The saturation field of the spin-(1, ½) XXZ two-leg ladder with biquadratic exchange

Each cell n ∈ ℤ has spins aₙ and bₙ of lengths 1 and ½ (ħ = 1), and

H = H₀ − h Sᶻ_total, with H₀ = Σₙ [aˣₙaˣₙ₊₁ + aʸₙaʸₙ₊₁ + bˣₙbˣₙ₊₁ + bʸₙbʸₙ₊₁ + 1.5 (aᶻₙaᶻₙ₊₁ + bᶻₙbᶻₙ₊₁) + 0.5 (aˣₙbˣₙ + aʸₙbʸₙ) + 0.75 aᶻₙbᶻₙ − (aₙ·aₙ₊₁)²].

Bracket h_sat, the least h at which the polarized state is a ground state.

Bounds and percentage ranges are rounded outwards (lower ends down, upper ends up), but values after ≈ are rounded to the nearest. Excesses come from the printed numbers.

The polarized state has ⟨H₀⟩ = 1.5 × 1 + 1.5 × 1/4 + 0.75 × 1/2 − 1 = 1.25 per cell. A magnon (one spin lowered by a step) of momentum k costs an eigenvalue of h + T, where the Hermitian matrix T has

T_aa = −3.375 + 2 cos k, T_bb = −2.25 + cos k, T_ab = 0.25√2.

With u = cos k, det(h + T) = h² + 3uh − 5.625h + 2u² − 7.875u + 239/32. This is h² − 2.625h + 51/32 at k = 0 and h² − 8.625h + 555/32 at k = π. Over all k, the largest root in h occurs at k = π. Below it a magnon lowers the energy, so h_sat ≥ h₁ = (69 + √321)/16 ≈ 5.43228.

N magnons that change H₀ by E prove h_sat ≥ −E/N. A site named twice is lowered twice. On Bloch sums of the magnon pairs a₁a₁, a₁a₂, a₁a₃ and a₁a₄ with momentum 0, H₀ changes by [[−10.75, 4, 0, 0], [4, −6.25, 2, 0], [0, 2, −6.75, 2], [0, 0, 2, −6.75]], with lowest level at most −13.2717, so h_sat ≥ 6.6358, above h₁. Each row below limits the span from the first magnon to the last, in sites ordered a₁, b₁, a₂, …, which cramps the larger N.

N | greatest span | states | momentum | mean span | h_sat ≥ | above h₁?
2 | 48 | 97 | 0 | 0.7 | 6.6521 | yes
3 | 24 | 600 | π | 11.2 | 6.2217 | yes
4 | 12 | 644 | 0 | 8.1 | 6.4552 | yes
5 | 8 | 404 | π | 6.4 | 5.4631 | yes
6 | 6 | 144 | 0 | 5.4 | 4.3240 | no

The two magnons favour a₁a₁ (68%), a₁a₂ (27%) and a₁a₃ (3.3%), with the rest spread over other configurations.

From above, H is the sum of the translates of

K = aˣ₁aˣ₂ + aʸ₁aʸ₂ + bˣ₁bˣ₂ + bʸ₁bʸ₂ + (3/2) (aᶻ₁aᶻ₂ + bᶻ₁bᶻ₂) + (1/4) (aˣ₁bˣ₁ + aʸ₁bʸ₁ + aˣ₂bˣ₂ + aʸ₂bʸ₂) + (3/8) (aᶻ₁bᶻ₁ + aᶻ₂bᶻ₂) − (a₁·a₂)² − h[(1/2) (aᶻ₁ + aᶻ₂ + bᶻ₁ + bᶻ₂)],

whose polarized state lies below all its states with 1, 2, 3 and 4 magnons beyond h ≈ 5.432, 7.2304, 5.669 and 3.615 respectively (no larger number needs more than the highest of these), so h_sat ≤ 7.231. Longer runs of sites, and added terms that cancel between translates, give these upper bounds:

best cluster tried of each length | equal shares | best terms added | excess over 6.6521 | time
a₁…b₂ | 7.231 | 7.231 | 8.7% | 0.05 s
a₁…a₃ | 8.246 | 6.863 | 3.2% | 0.1 s
a₁…b₃ | 8.117 | 6.861 | 3.1% | 0.2 s
a₁…a₄ | 8.099 | 6.730 | 1.2% | 1 s

So 6.6521 ≤ h_sat ≤ 6.730, which exceeds h₁ by 22.4 to 23.9%. The lower bound comes from the row with N = 2 and greatest span 48, and the upper from the row a₁…a₄, by separate certificates that are not printed.

With coupling g on (aₙ·aₙ₊₁)², and 2, 3 and 4 magnons kept within spans of only 32, 16 and 10 sites, which can understate or hide their binding:

g | h₁ | reached at | from 2 to 4 magnons | best upper bound on a₁…b₃
−0.25 | (69 + √321)/16 ≈ 5.4323 | k = π | not needed | 5.4323
−0.5 | (69 + √321)/16 ≈ 5.4323 | k = π | 5.5563 (N = 2) | 5.6756
−1.5 | (69 + √321)/16 ≈ 5.4323 | k = π | 7.8594 (N = 2) | 8.0780
−2 | (69 + √321)/16 ≈ 5.4323 | k = π | 9.0884 (N = 2) | 9.3078
−3 | (69 + √321)/16 ≈ 5.4323 | k = π | 11.5675 (N = 2) | 11.7846